Is the CCSD density matrix that of any state? PO₂⁻ with P–O at 1.8 Å, (14e, 10o)

The model geometry is C2v, with these bond lengths in Å: each P–O 1.52. Angle: O1–P–O2 118°. From there P–O1 and P–O2 are set to 1.8 Å, the pieces moving rigidly. H is the Coulomb Hamiltonian of 14 electrons in the 10 natural orbitals of a ¹A₁ CASSCF/cc-pVDZ solution, with 9 inner orbitals (5 a₁, 1 b₁, 3 b₂) kept full. This finite model is defined by its integrals in double precision, and its lower bounds say nothing about the continuum.

Orbitals (C2v labels; main atomic weights):
1 (a₁): σ(P–O); P 3s 59%, O 2p 23%
2 (b₂): in-plane π(P–O); O 2p 84%, P 3p 16%
3 (a₁): mixed; O 2p 73%, P 3s 18%
4 (b₁): π(P–O); O 2p 55%, P 3p 45%
5 (a₁): σ(P–O); O 2p 62%, P 3p 35%
6 (b₂): σ(P–O); O 2p 85%, P 3p 13%
7 (a₂): nonbonding π; O 2p 99%
8 (b₁): π*(P–O); P 3p 54%, O 2p 45%
9 (a₁): σ*(P–O); P 3p 45%, O 2p 37%
10 (b₂): σ*(P–O); P 3p 64%, O 2p 26%

The determinant Φ with occupations |2222222000⟩ lies at −490.3544 hartree. E is H's lowest singlet eigenvalue, in millihartree (mEh) from there, and −E will be called the correlation energy. Which positivity conditions do the CCSD moments break, and does that take the CCSD energy below E?

Energy bounds are rounded outwards (lower ones down, upper ones up), and the Hartree–Fock, MP2, CCSD and CCSD(T) energies towards E. The bounds' gaps, and the percentages that follow, come from the printed numbers.

⟨H⟩ is linear in the one- and two-electron density matrices (the moments), so its minimum under conditions that every state obeys is a lower bound, here certified in interval arithmetic. The minimizing moments are called the optimum. With annihilators a, occupations n = a†a and their total N, ⟨B†B⟩ ≥ 0 for any linear combination B of monomials aa (D), a†a† (Q) or a†a (G). For aaa (T1) or a†aa (T2), the three-electron terms cancel in ⟨B†B + BB†⟩ ≥ 0. The moments are spin-invariant, and obey the sum rules ⟨X(N − 14)⟩ = ⟨XS_z⟩ = 0 for X = 1 or a†a.

Full CI (1,294 ¹A₁ functions) gives a state Ψ with the leading weights |2222222000⟩ 0.848, |2222220200⟩ 0.031, |2222211110⟩ 0.023, |2222121101⟩ 0.012, |2220222200⟩ 0.0089, |2222112011⟩ 0.0082. Ψ proves E ≤ −191.35 and is numerically exact, so a lower bound's gap to that is its own slack. MP2, CCSD (iterated from the CISD amplitudes) and CCSD(T) are floating-point values for the same H, on the restricted Hartree–Fock solution that Φ relaxes to. Its HOMO–LUMO gap is 0.45 hartree. In mEh from Φ, it lies at −11.57, MP2 at −173.15, CCSD at −169.73 and CCSD(T) at −191.71.

The CCSD moments are symmetrized matrix elements between its left (Λ) and right states. They obey the sum rules and give its energy, but since the two states differ, squares need not be positive. Like the optima, they are uncertified. In this selection, n with no arrow counts both spins, and S is an orbital's spin.
rounded mean of | Ψ | CCSD | DQG+T1+T2 | DQG
n₁ | 1.994 | 1.996 | 1.994 | 1.989
n₂ | 1.983 | 1.990 | 1.981 | 1.972
n₃ | 1.979 | 1.989 | 1.978 | 1.969
n₄ | 1.951 | 1.971 | 1.948 | 1.938
n₅ | 1.948 | 1.956 | 1.944 | 1.934
n₆ | 1.936 | 1.950 | 1.932 | 1.923
n₇ | 1.880 | 1.925 | 1.875 | 1.859
n₈ | 0.172 | 0.106 | 0.181 | 0.234
n₉ | 0.092 | 0.067 | 0.097 | 0.104
n₁₀ | 0.065 | 0.050 | 0.069 | 0.078
a†₈↑a†₈↓a₇↓a₇↑ | −0.168 | −0.142 | −0.169 | −0.191
a†₈↑a†₈↓a₄↓a₄↑ | −0.091 | −0.078 | −0.093 | −0.107
a†₉↑a†₉↓a₆↓a₆↑ | −0.078 | −0.076 | −0.081 | −0.089
S₇·S₈ | −0.030 | −0.023 | −0.031 | −0.023
S₆·S₉ | −0.025 | −0.017 | −0.024 | −0.025

An eigenvalue is the least value of a condition's mean square over B with coefficients of norm 1. For the CCSD moments:
condition | eigenvalue | its operator B
D | −0.00023 | 0.70 a₉↓a₈↑ + 0.70 a₉↑a₈↓ + …
Q | −0.00050 | 0.90 a†₇↑a†₇↓ + 0.40 a†₄↑a†₄↓ + 0.17 a†₈↑a†₈↓ + …
G | −0.0011 | 0.47 a†₄↑a₈↑ + 0.47 a†₄↓a₈↓ − 0.29 a†₃↑a₉↑ − 0.29 a†₃↓a₉↓ + 0.29 a†₆↑a₁₀↑ + …
T1 | −0.00032 | 0.33 a₉↓a₈↑a₆↑ + 0.33 a₉↑a₈↓a₆↑ + 0.33 a₉↑a₈↑a₆↓ − 0.29 a₉↓a₈↑a₂↑ − 0.29 a₉↑a₈↓a₂↑ + …
T2 | −0.0014 | 0.37 n₈↓a₈↑ − 0.26 a†₆↑a₉↑a₇↑ + 0.22 n₉↓a₈↑ + 0.22 n₁₀↓a₈↑ + 0.20 n₁₀↑a₈↑ + …

CCSD violates Q, for example on orbitals 7 [nonbonding π] and 8 [π*(P–O)]. Take B₁ = a†₈↑a†₈↓ and B₂ = a†₇↑a†₇↓.
rounded mean of | Ψ | CCSD
B₁†B₁ = (1−n₈↑)(1−n₈↓) = 1 − n₈↑ − n₈↓ + n₈↑n₈↓ | 0.88227 | 0.92329
B₂†B₂ = (1−n₇↑)(1−n₇↓) = 1 − n₇↑ − n₇↓ + n₇↑n₇↓ | 0.03548 | 0.02150
B₁†B₂ = a₈↓a₈↑a†₇↑a†₇↓ = a†₇↑a†₇↓a₈↓a₈↑ | −0.16841 | −0.14156
In the last column the cross term's size exceeds the Cauchy–Schwarz limit √(0.92329×0.02150) = 0.14089. For B = 2B₁ + 13B₂, ⟨B†B⟩ = 4×0.92329 + 169×0.02150 − 52×0.14156 = −0.03446, against 0.76788 in Ψ.

CCSD violates G, for example on orbitals 6 [σ(P–O)], 7 [nonbonding π], 8 [π*(P–O)] and 9 [σ*(P–O)]. Take B₁ = a†₈↑a₇↓, B₂ = a†₇↑a₈↓ and B₃ = a†₆↑a₉↓.
rounded mean of | Ψ | CCSD
B₁†B₁ = n₇↓(1−n₈↑) = n₇↓ − n₇↓n₈↑ | 0.89284 | 0.93094
B₂†B₂ = (1−n₇↑)n₈↓ = n₈↓ − n₇↑n₈↓ | 0.03929 | 0.02170
B₃†B₃ = (1−n₆↑)n₉↓ = n₉↓ − n₆↑n₉↓ | 0.01029 | 0.00796
B₁†B₂ = a†₇↓a₈↑a†₇↑a₈↓ = −a†₇↑a†₇↓a₈↓a₈↑ | 0.16841 | 0.14156
B₁†B₃ = a†₇↓a₈↑a†₆↑a₉↓ = −a†₆↑a†₇↓a₉↓a₈↑ | −0.01597 | −0.01639
B₂†B₃ = a†₈↓a₇↑a†₆↑a₉↓ = −a†₆↑a†₈↓a₉↓a₇↑ | −0.00467 | −0.00417
For B = 2B₁ − 13B₂ − 3B₃, the last column gives ⟨B†B⟩ = 4×0.93094 + 169×0.02170 + 9×0.00796 − 52×0.14156 + 12×0.01639 − 78×0.00417 = −0.02700, against 1.37404 in Ψ.

CCSD violates T1, for example on orbitals 2 [in-plane π(P–O)], 4 [π(P–O)], 6 [σ(P–O)], 7 [nonbonding π], 8 [π*(P–O)] and 9, 10 [σ*(P–O)]. Take B₁ = a₇↑a₄↑a₂↑, B₂ = a₇↑a₆↑a₄↑, B₃ = a₉↑a₈↑a₄↑ and B₄ = a₁₀↑a₈↑a₇↑ (braces are anticommutators).
rounded mean of | Ψ | CCSD
{B₁†, B₁} = n₂↑n₄↑n₇↑ + (1−n₂↑)(1−n₄↑)(1−n₇↑) = 1 − n₂↑ − n₄↑ − n₇↑ + n₂↑n₄↑ + n₂↑n₇↑ + n₄↑n₇↑ | 0.909418 | 0.943756
{B₂†, B₂} = n₄↑n₆↑n₇↑ + (1−n₄↑)(1−n₆↑)(1−n₇↑) | 0.892884 | 0.926870
{B₃†, B₃} = n₄↑n₈↑n₉↑ + (1−n₄↑)(1−n₈↑)(1−n₉↑) | 0.009604 | 0.003883
{B₄†, B₄} = n₇↑n₈↑n₁₀↑ + (1−n₇↑)(1−n₈↑)(1−n₁₀↑) | 0.003493 | 0.001590
{B₁†, B₂} = −[n₄↑n₇↑ − (1−n₄↑)(1−n₇↑)]a†₂↑a₆↑ = (1 − n₄↑ − n₇↑)a†₂↑a₆↑ | 0.000824 | 0.002524
{B₁†, B₃} = −[n₄↑ + (1−n₄↑)]a†₂↑a†₇↑a₉↑a₈↑ = −a†₂↑a†₇↑a₉↑a₈↑ | −0.016231 | −0.008838
{B₁†, B₄} = [n₇↑ + (1−n₇↑)]a†₂↑a†₄↑a₁₀↑a₈↑ = a†₂↑a†₄↑a₁₀↑a₈↑ | −0.028978 | −0.024203
{B₂†, B₃} = [n₄↑ + (1−n₄↑)]a†₆↑a†₇↑a₉↑a₈↑ = a†₆↑a†₇↑a₉↑a₈↑ | −0.064970 | −0.057685
{B₂†, B₄} = [n₇↑ + (1−n₇↑)]a†₄↑a†₆↑a₁₀↑a₈↑ = a†₄↑a†₆↑a₁₀↑a₈↑ | 0.023293 | 0.023662
{B₃†, B₄} = [n₈↑ + (1−n₈↑)]a†₄↑a†₉↑a₁₀↑a₇↑ = a†₄↑a†₉↑a₁₀↑a₇↑ | −0.001713 | −0.001572
For B = 2B₁ + 3B₂ + 64B₃ + 51B₄, the last column gives ⟨B†B + BB†⟩ = 4×0.943756 + 9×0.926870 + 4096×0.003883 + 2601×0.001590 + 12×0.002524 − 256×0.008838 − 204×0.024203 − 384×0.057685 + 306×0.023662 − 6528×0.001572 = −0.184924, against 21.036859 in Ψ.

The lower bounds L are:
conditions | L | gap over −E | seconds
DQ | −1351.98 | 607% | 0.4
DQG | −211.85 | 11% | 0.6
DQG+T1 | −210.52 | 10% | 1.4
DQG+T1+T2 | −193.95 | 1.4% | 12
Each comes with an identity ⟨H⟩ − L = a sum of squares, which holds for any moments that obey the sum rules. Split by condition, the certificates found give, in mEh:
certificate | moments | D | Q | G | T1 | T2 | rounding | ⟨H⟩ − L
DQ | Ψ | 203.30 | 957.32 | – | – | – | 0.01 | 1160.63
DQ | CCSD | 195.47 | 986.78 | – | – | – | 0.00 | 1182.25
DQG | Ψ | 0.37 | 7.52 | 12.59 | – | – | 0.02 | 20.50
DQG | CCSD | 0.27 | 10.37 | 31.48 | – | – | 0.00 | 42.12
DQG+T1 | Ψ | 0.00 | 6.71 | 10.44 | 2.01 | – | 0.01 | 19.17
DQG+T1 | CCSD | 0.00 | 9.26 | 29.88 | 1.66 | – | −0.01 | 40.79
DQG+T1+T2 | Ψ | 0.00 | 0.14 | 0.69 | 0.00 | 1.76 | 0.01 | 2.60
DQG+T1+T2 | CCSD | 0.00 | 0.74 | 3.00 | 0.00 | 20.48 | 0.00 | 24.22

CCSD is at least 21.62 mEh above E (about 11% of −E), although no state has its moments. CCSD(T) lies within the last pair of printed bounds, which do not say on which side of E it is. MP2 is at least 18.20 mEh above E (about 9.5% of −E).